A one-dimensional cluster A₂B with contact forces

The real line holds two bosons A of mass 3 and one particle B of mass 2. H = Σpᵢ²/2mᵢ + Σgᵢⱼδ(xᵢ − xⱼ) over three pairs (ħ = 1), where g(AA) = −1 and g(AB) = −2. Is A₂B stable, and where is the bottom E of its spectrum?

Decimal bounds, including those on the margin of stability, are rounded outwards (lower ones down, upper ones up). Percentages come from the printed bounds.

A pair of reduced mass μ has the cusp exp(−κ|x|), with κ = −μg: κ(AA) = 1 × 3/2 = 3/2 and κ(AB) = 2 × 6/5 = 12/5. So A₂ is bound at −½ × 3/2 × 1 = −3/4 and AB is bound at −½ × 12/5 × 2 = −12/5.

Hall–Post: the internal kinetic energy is the sum of the pairs' relative ones with weights (mᵢ + mⱼ)/8, and each weight divides that pair's energy. That gives E ≥ −(3/4)/(3/4) − 2 × (12/5)/(5/8) = −217/25 = −8.6800.

Barta: E is at least the least Hψ/ψ of any positive ψ. The product ψ of the three cusps cancels every δ, and decays in each gap at the rate a = Σκ of the pairs spanning it. With vᵢ = −∂ᵢ ln ψ/mᵢ, the two orderings up to reflection have
ordering | a | v | Hψ/ψ = −Σ½mv² | probability
AAB | 39/10, 24/5 | −13/10, −3/10, 12/5 | −507/200 − 27/200 − 144/25 = −843/100 | 13/21
ABA | 39/10, 39/10 | −13/10, 0, 13/10 | −507/200 − 507/200 = −507/100 | 8/21
The least value, in AAB, proves E ≥ −843/100 = −8.4300. The probabilities go as 1/Πa, halved for ABA with no separate mirror image, and averaging gives E ≤ −143/20 = −7.1500.

The v need not be a gradient. Squaring ∂ᵢ + mᵢvᵢ proves E ≥ −max Σ½mv² whenever the separation speeds of two neighbours, before and after their exchange, add up to at least −2g: 2 for AA and 4 for AB. The optimum rounds to this, with v reversed and negated in mirror images.
ordering | v | Σ½mv²
AAB | −1.24, −0.24, 2.2 | 7.2328
ABA | −1.56, 0, 1.56 | 7.3008
In AAB, for instance, AA has 2 × 1 = 2 and AB has 2.44 + 1.56 = 4 with ABA. Hence E ≥ −7.3008.

For an upper bound, let the rate in a gap depend freely on the two groups that it separates: a = 4.1 for A–AB and 4.6 for B–A₂.
ordering | probability | v | Σ½mv² | contacts Σga
AAB | 0.6406 | −41/30, −1/6, 2.3 | 8.133 | −4.1 − 9.2 = −13.3
ABA | 0.3594 | −41/30, 0, 41/30 | 5.603 | −8.2 − 8.2 = −16.4
The unrounded entries give E ≤ −7.1899, and sums of 3, 8 and 24 such functions, with identical particles told apart and then symmetrized, give −7.2053, −7.2106 and −7.2116 (0.30 s).

Against E ≤ −7.2116, relative gaps are 20% for Hall–Post, 17% for Barta and 0.60% for the unrounded v, whose bound is −7.2546 (3 ms). Uncertified, the optimum's multipliers (and the trial state) give probability 0.679 (0.655) to AAB and 0.321 (0.345) to ABA, while ⟨δ⟩ is 2.52 (2.60) for AA and 3.00 (2.96) for AB.

Thresholds are −12/5 for A + AB and −3/4 for B + A₂. So A₂B is stable, by at least 4.8116 and at most 4.8546, against A + AB.